The one-dimensional soft-Coulomb model of [H–Li–He–H]³⁺

Four electrons on a continuous line repel by w(r) = 1/√(r² + 1), in atomic units. Fixed nuclei of charges 1, 3, 2 and 1 at x = −2.25, −0.75, 0.75 and 2.25 attract each with v(x) = −1/√((x + 2.25)² + 1) − 3/√((x + 0.75)² + 1) − 2/√((x − 0.75)² + 1) − 1/√((x − 2.25)² + 1). E is the lowest triplet, and E′ the second triplet. Nuclear repulsion is not included.

Bounds, including those on v and orbital energies, are rounded outwards (lower ones down, upper ones up). Gaps come from the printed numbers.

Cutting the line at ±11 with Neumann conditions can only lower E, and v ≥ −0.650 outside. With one, two, three or four electrons out there, their repulsion dropped and the rest bounded as below, the energy is at least −10.825 − 0.650 = −11.475, −8.260 − 2 × 0.650 = −9.560, −4.505 − 3 × 0.650 = −6.455 or −4 × 0.650 = −2.600. So a lower bound for |x| < 11 holds on the whole line, up to −11.475.

At the nuclei, v(−2.25) = −1 − 3/√3.25 − 2/√10 − 1/√21.25 = −3.513, v(−0.75) = −1/√3.25 − 3 − 2/√3.25 − 1/√10 = −4.980, v(0.75) = −1/√10 − 3/√3.25 − 2 − 1/√3.25 = −4.535 and v(2.25) = −1/√21.25 − 3/√10 − 2/√3.25 − 1 = −3.275. Inside the cuts, orbitals 1 to 5 have energies of at least −4.505, −3.674, −2.949, −2.361, −1.834. Dropping w gives E ≥ −2 × 4.505 − 3.674 − 2.949 = −15.633.

A preliminary trial state gives E ≤ −12.39. Bazley's inequality w ≥ P[P(w + c)⁻¹P]⁻¹P − c holds for any projection P and shift c > 0. If P keeps the orbital products with energy under the cutoff −12.39 + 6c, all others stay at or above −12.39, and a finite matrix gives the bound. Projected singly, the pairs in the orbitals (1,1,2,3), even or odd under exchange, would trade means for harmonic means:
pair | number | ⟨w⟩ | 1/⟨1/(w + 0.1)⟩ − 0.1
(1,1) even | 1 | 0.771 | 0.720
(1,2) odd | 1.5 | 0.638 − 0.111 ≈ 0.527 | 0.487
(1,2) even | 0.5 | 0.638 + 0.111 ≈ 0.749 | 0.691
(1,3) odd | 1.5 | 0.540 − 0.040 ≈ 0.500 | 0.457
(1,3) even | 0.5 | 0.540 + 0.040 ≈ 0.580 | 0.486
(2,3) odd | 1 | 0.544 − 0.118 ≈ 0.426 | 0.363
First order is about −15.633 + 0.771 + 1.5 × 0.527 + 0.5 × 0.749 + 1.5 × 0.500 + 0.5 × 0.580 + 0.426 ≈ −12.231. The cutoff −11.79 keeps 85 triplets and gives −12.417. The best trial state's main configurations in the first eight orbitals have these uncertified weights.
orbitals | energy | in that matrix's lowest state | in the best trial state
(1,1,2,3) | −2 × 4.505 − 3.674 − 2.949 = −15.633 | 0.8606 | 0.8559
(1,1,2,5) | −2 × 4.505 − 3.674 − 1.834 = −14.518 | 0.0663 | 0.0678
(1,1,3,4) | −2 × 4.505 − 2.949 − 2.361 = −14.320 | 0.0587 | 0.0606
(1,2,3,3) | −4.505 − 3.674 − 2 × 2.949 = −14.077 | 0.0033 | 0.0036
(1,1,2,4) | −2 × 4.505 − 3.674 − 2.361 = −15.045 | 0.0036 | 0.0036
(1,2,2,4) | −4.505 − 2 × 3.674 − 2.361 = −14.214 | 0.0026 | 0.0027
(1,1,4,5) | −2 × 4.505 − 2.361 − 1.834 = −13.205 | 0.0014 | 0.0014
all others | – | 0.0035 | 0.0044

Rayleigh–Ritz with walls at ±11 gives upper bounds, and gaps are relative to w's effect, 3.23.
c | cutoff | Neumann states | lower | upper | gap | time
0.1 | −11.79 | 85 | −12.417 | −12.399 | 0.56% | 70 ms
0.3 | −10.59 | 230 | −12.4066 | −12.4005 | 0.19% | 0.12 s
0.7 | −8.19 | 1154 | −12.4025 | −12.4011 | 0.043% | 0.90 s
So −12.4025 ≤ E ≤ −12.4011. The trial state has ⟨Σw⟩ ≈ 3.05 and largest natural occupations 1.994, 1.002, 0.996, 0.006, with 0.8115, 1.4158, 1.0759 and 0.6968 electrons nearest to x = −2.25, −0.75, 0.75 and 2.25.

The same method encloses the other state.
state | bound without w (inside the cuts) | main orbitals and weight | lower | upper | minus E
second triplet | −15.045 | (1,1,2,4), 79% | −11.9569 | −11.9556 | [0.4442, 0.4469]

Moving the four nuclei gives:
spacings | nuclear repulsion | that plus E | E′ − E
0.5, 0.5, 0.5 | 11w(0.5) + 5w(1) + w(1.5) = 13.9289 | [−0.6774, −0.6750] | [0.4780, 0.4850]
1, 1, 1 | 11w(1) + 5w(2) + w(3) = 10.3305 | [−3.1971, −3.1934] | [0.5023, 0.5094]
1.5, 1.5, 1.5 | 11w(1.5) + 5w(3) + w(4.5) = 7.89977 | [−4.5028, −4.5013] | [0.4442, 0.4469]
2, 2, 2 | 11w(2) + 5w(4) + w(6) = 6.2964 | [−5.0958, −5.0910] | [0.3167, 0.3267]
3, 3, 3 | 11w(3) + 5w(6) + w(9) = 4.4109 | [−5.4494, −5.4454] | [0.1102, 0.1210]
The total falls at each step outwards.